Borromean windows of AAABB and its parts, in soft-core wells

Particles move in the three-dimensional continuum at zero total momentum, with H = Σkᵢpᵢ² + gΣxᵢⱼ v(rᵢⱼ), p = −i∇ and v(r) = 1.5 exp(−(r/0.7)²) − exp(−r²). Here k = ħ²/2m is 1 for A and 1 for B, and x is 0 for AA, 1 for AB and 0 for BB. Like particles are bosons. For AAB, ABB, AAAB, AABB and AAABB, numbered as written, bound the critical g above which H has negative spectrum. Which can be bound while none of their parts is?

Bounds are rounded outwards (lower ones down, upper ones up), which can only narrow a proved window. The table's ratios come from the printed bounds, and are also rounded outwards.

Counting nodes at zero energy shows that p² + gv first binds at g₀ ∈ [7.2314, 7.2315]. So a pair binds at g₀(kᵢ + kⱼ)/x, which is in [14.462, 14.463] for AB.
If the kinetic energy T is at least Σaᵢⱼpᵢⱼ², with each pᵢⱼ conjugate to rᵢⱼ, then H ≥ 0 for g ≤ g₀ min(a/x). The naive shares (kᵢ + kⱼ)/(number of bodies − 1) drop each pair's overall motion, and Hall and Post's (kᵢ + kⱼ)(mᵢ + mⱼ)/Σm do not. Better still, take a simplex with squared edges Dᵢⱼ, put (Dⱼₗ − Dᵢₗ)/2Dᵢⱼ of each spectator's pₗ into pᵢⱼ, match T whenever pᵢ = −pⱼ and the rest vanish, and tune D until a is nearly proportional to x. Shares and their equations are exact rationals, used unrounded, and decimals of a/x are rounded down. In the other direction, a trial state has negative energy above g = ⟨T⟩/⟨−Σxv⟩.

AAB. For AB, the naive a/x = 1 gives 7.231, and Hall and Post's 4/3 gives 9.641. Edges D₁₂ = 38 and D₁₃ = 26 give p₁₂ = (p₁ − p₂)/2 and p₁₃ = (p₁ − p₃)/2 − (3/13)p₂. Matching needs
a₁₂ + (361/338) a₁₃ = 2
(1/4) a₁₂ + (725/676) a₁₃ = 2
so T = (4/363) p₁₂² + (676/363) (p₁₃² + p₂₃²). Now a/x ≥ 1.862, and nothing binds up to 13.464.

ABB. For AB, the naive a/x = 1 gives 7.231, and Hall and Post's 4/3 gives 9.641. Edges D₁₂ = 26 and D₂₃ = 38 give p₁₂ = (p₁ − p₂)/2 + (3/13)p₃ and p₂₃ = (p₂ − p₃)/2. Matching needs
(725/676) a₁₂ + (1/4) a₂₃ = 2
(361/338) a₁₂ + a₂₃ = 2
so T = (676/363) (p₁₂² + p₁₃²) + (4/363) p₂₃². Now a/x ≥ 1.862, and nothing binds up to 13.464.

AAAB. For AB, the naive a/x = 2/3 gives 4.820, and Hall and Post's 1 gives 7.231. Edges D₁₂ = 136 and D₁₄ = 91 give p₁₂ = (p₁ − p₂)/2 and p₁₄ = (p₁ − p₄)/2 − (45/182)(p₂ + p₃). Matching needs
(3/2) a₁₂ + 1.1168 a₁₄ ≈ 2
(1/2) a₁₂ + 1.1278 a₁₄ ≈ 2
so T ≈ 0.01939 (p₁₂² + p₁₃² + p₂₃²) + 1.765 (p₁₄² + p₂₄² + p₃₄²). Now a/x ≥ 1.764, and nothing binds up to 12.756.

AABB. For AB, the naive a/x = 2/3 gives 4.820, and Hall and Post's 1 gives 7.231. Edges D₁₂ = 41, D₁₃ = 35 and D₃₄ = 41 give p₁₂ = (p₁ − p₂)/2, p₁₃ = (p₁ − p₃)/2 − (3/35)p₂ + (3/35)p₄ and p₃₄ = (p₃ − p₄)/2. Matching needs
a₁₂ + (1681/1225) a₁₃ = 2
(1/4) a₁₂ + (3363/2450) a₁₃ + (1/4) a₃₄ = 2
(1681/1225) a₁₃ + a₃₄ = 2
so T = (1/841) p₁₂² + (1225/841) (p₁₃² + p₁₄² + p₂₃² + p₂₄²) + (1/841) p₃₄². Now a/x ≥ 1.456, and nothing binds up to 10.528.

AAABB. For AB, the naive a/x = 1/2 gives 3.615, and Hall and Post's 4/5 gives 5.785. Edges D₁₂ = 80, D₁₄ = 64 and D₄₅ = 65 give p₁₂ = (p₁ − p₂)/2, p₁₄ = (p₁ − p₄)/2 − (1/8)(p₂ + p₃) + (1/128)p₅ and p₄₅ = (p₄ − p₅)/2. Matching needs
(3/2) a₁₂ + (25/16) a₁₄ = 2
(1/2) a₁₂ + 1.5588 a₁₄ + (1/4) a₄₅ ≈ 2
1.5472 a₁₄ + a₄₅ ≈ 2
so T ≈ 0.0001875 (p₁₂² + p₁₃² + p₂₃²) + 1.280 (p₁₄² + p₁₅² + p₂₄² + p₂₅² + p₃₄² + p₃₅²) + 0.01981 p₄₅². Now a/x ≥ 1.279, and nothing binds up to 9.248.

Sums of correlated Gaussians (their number and time in brackets) give upper bounds. The last column is the critical g relative to the g at which one of the cluster's pairs first binds, so it is at most 1.
cluster | critical g ≥ | ≤, small basis | ≤, large basis | ratio
AAB | 13.464 | 14.579 (8, 0.1 s) | 14.363 (32, 1.0 s) | [0.930, 0.994]
ABB | 13.464 | 14.628 (8, 0.1 s) | 14.363 (32, 0.8 s) | [0.930, 0.994]
AAAB | 12.756 | 14.503 (6, 0.2 s) | 14.166 (28, 2.5 s) | [0.881, 0.980]
AABB | 10.528 | 12.761 (10, 0.5 s) | 12.681 (48, 9.5 s) | [0.727, 0.877]
AAABB | 9.248 | 11.653 (6, 1.0 s) | 11.547 (28, 18 s) | [0.639, 0.799]
AAB is bound with no bound part for 14.363 < g ≤ 14.462. ABB is bound with no bound part for 14.363 < g ≤ 14.462. AAAB has negative spectrum before any pair does, but AAB is only excluded up to 13.464, so which of them binds first is undecided. AABB is bound with no bound part for 12.681 < g ≤ 13.464. AAABB has negative spectrum before any pair does, but AABB is only excluded up to 10.528, so which of them binds first is undecided.